Contact forces on a line: energy bounds for AAABBB with masses 1 : 1

Particles on a continuous line, at zero total momentum, have H = Σpᵢ²/2mᵢ − Σgᵢⱼ δ(xᵢ − xⱼ), with ħ = 1, masses m_A = 1 and m_B = 1, and couplings g_AA = 1, g_AB = 2 and g_BB = 1. Like particles are bosons. Bound the bottom E of the spectrum of AAABBB, and test its stability.

Bounds given as decimals are rounded outwards (lower ones down, upper ones up), and decimal values of ε down. Percentages come from the printed numbers.

Pairs. If the kinetic energy is shared out as Σaᵢⱼpᵢⱼ², with pᵢⱼ conjugate to xᵢ − xⱼ, each attractive pair contributes at least −g²/4a. With μ the reduced mass, the naive a = 1/(10μ) drops the pairs' overall motion, and Hall and Post's a = (mᵢ + mⱼ)/(2μΣm) does not. Their optimized version also mixes spectators' momenta into each pᵢⱼ (particles are numbered alphabetically). Percentages are gaps to the best upper bound, relative to its size.
The attractive pairs AA, AB and BB get a = (1/5, 1/5, 1/5) and E ≥ 3 × (−5/4) + 9 × (−5) + 3 × (−5/4) = −105/2 (131%), or a = (1/3, 1/3, 1/3) and E ≥ 3 × (−3/4) + 9 × (−3) + 3 × (−3/4) = −63/2 (39%). With p₁₂ = (p₁ − p₂)/2, p₁₄ = (p₁ − p₄)/2 − (1/40)(p₂ + p₃) + (1/40)(p₅ + p₆) and p₄₅ = (p₄ − p₅)/2, the shares can be a = (0.2129, 0.4115, 0.2129), rounded down, and E ≥ −28.92 (27%).

Orderings. Cut space into the orderings of the particles, and split each contact's g into shares y and y′ for the two orderings that meet there. In one ordering, give the particles numbers u that step up by y from left to right. Completing the squares |∂ᵢΨ + 2mᵢuᵢΨ|², with Σmu shifted to 0, absorbs those shares and leaves the energy ε = −2[Σmu² − (Σmu)²/Σm], so E ≥ min ε. One choice is y = g/2. Another is Barta's, 2mᵢuᵢ = −∂ᵢ ln ψ for ψ = exp(−Σκᵢⱼ|xᵢ − xⱼ|) with κ = μg, and then ε is ψ's local energy. Mirror images are counted together.
Here κ = 1/2 (AA), 1 (AB) and 1/2 (BB).
ordering | ε for y = g/2 | 2mu from ψ | its ε
AAABBB | −14 | −4, −3, −2, 2, 3, 4 | −29
AABABB | −26 | −4, −3, 0, 0, 3, 4 | −25
AABBAB | −68/3 | −4, −3, 0, 1, 2, 4 | −23
AABBBA | −50/3 | −4, −3, 0, 1, 2, 4 | −23
ABAABB | −68/3 | −4, −2, −1, 0, 3, 4 | −23
ABABAB | −35 | −4, −2, −1, 1, 2, 4 | −21
ABABBA | −83/3 | −4, −2, −1, 1, 2, 4 | −21
ABBAAB | −21 | −4, −2, −1, 1, 2, 4 | −21
BAAABB | −50/3 | −4, −2, −1, 0, 3, 4 | −23
BAABAB | −83/3 | −4, −2, −1, 1, 2, 4 | −21
Halving is limited by ABABAB, where u = (0, 1, 2, 3, 4, 5) and E ≥ −2[55 − 15²/6] = −35 (54%). Barta's choice is limited by AAABBB, and gives E ≥ −29 (28%).

Best shares. Maximizing min ε, with y + y′ ≥ g at each contact, is a convex problem, whose solution is rounded here. The last column compares its multipliers with the orderings' probabilities in the best one-term trial state, each rounded so that they add up to 1.
ordering | y | ε | probability
AAABBB | 0.5, 0.5, 1.63, 0.5, 0.5 | −22.76 | 0.085 / 0.074
AABABB | 0.5, 1.227, 0.37, 1.227, 0.5 | −22.74 | 0.096 / 0.089
AABBAB | 0.5, 1.316, 0.5, 0.773, 0.865 | −22.75 | 0.101 / 0.099
AABBBA | 0.5, 1.402, 0.5, 0.5, 1.135 | −22.75 | 0.097 / 0.099
ABAABB | 0.865, 0.773, 0.5, 1.316, 0.5 | −22.75 | 0.101 / 0.099
ABABAB | 0.927, 0.684, 0.886, 0.684, 0.927 | −22.75 | 0.107 / 0.111
ABABBA | 0.993, 0.598, 1, 0.5, 1.073 | −22.75 | 0.105 / 0.110
ABBAAB | 1.007, 0.5, 1.114, 0.5, 1.007 | −22.76 | 0.106 / 0.110
BAAABB | 1.135, 0.5, 0.5, 1.402, 0.5 | −22.75 | 0.097 / 0.099
BAABAB | 1.073, 0.5, 1, 0.598, 0.993 | −22.75 | 0.105 / 0.110
So E ≥ −22.76, and with six decimals in y, E ≥ −22.745 (0.18%, 0.1 s).

Upper bounds. The state exp(−Σ c × gap between neighbours) is continuous if each rate c depends only on the two groups that the gap separates, and an ordering then has weight Π1/c, as does its mirror image.
Barta's ψ has c = 4 (A|AABBB), 4 (B|AAABB), 7 (AA|ABBB), 6 (AB|AABB), 7 (BB|AAAB), 9 (AAA|BBB) and 7 (AAB|ABB), and the weighted mean of its ε gives E ≤ −22.64. Rates (4, 4, 6.8, 6.1, 6.8, 8.5, 7.1) give −22.686, and a sum of six such terms gives −22.705 (6.5 s).

Result. The same method bounds the fragments, whose energies are the break-up thresholds. For the whole cluster, −22.745 ≤ E ≤ −22.705. The thresholds obey E(AAABB) ≥ −13.068, E(AABBB) ≥ −13.068, E(AABB) + E(AB) ≥ −8.084 and E(AAAB) + E(BB) ≥ −6.110, and the rest are no lower than the last, so AAABBB is stable by at least 9.6.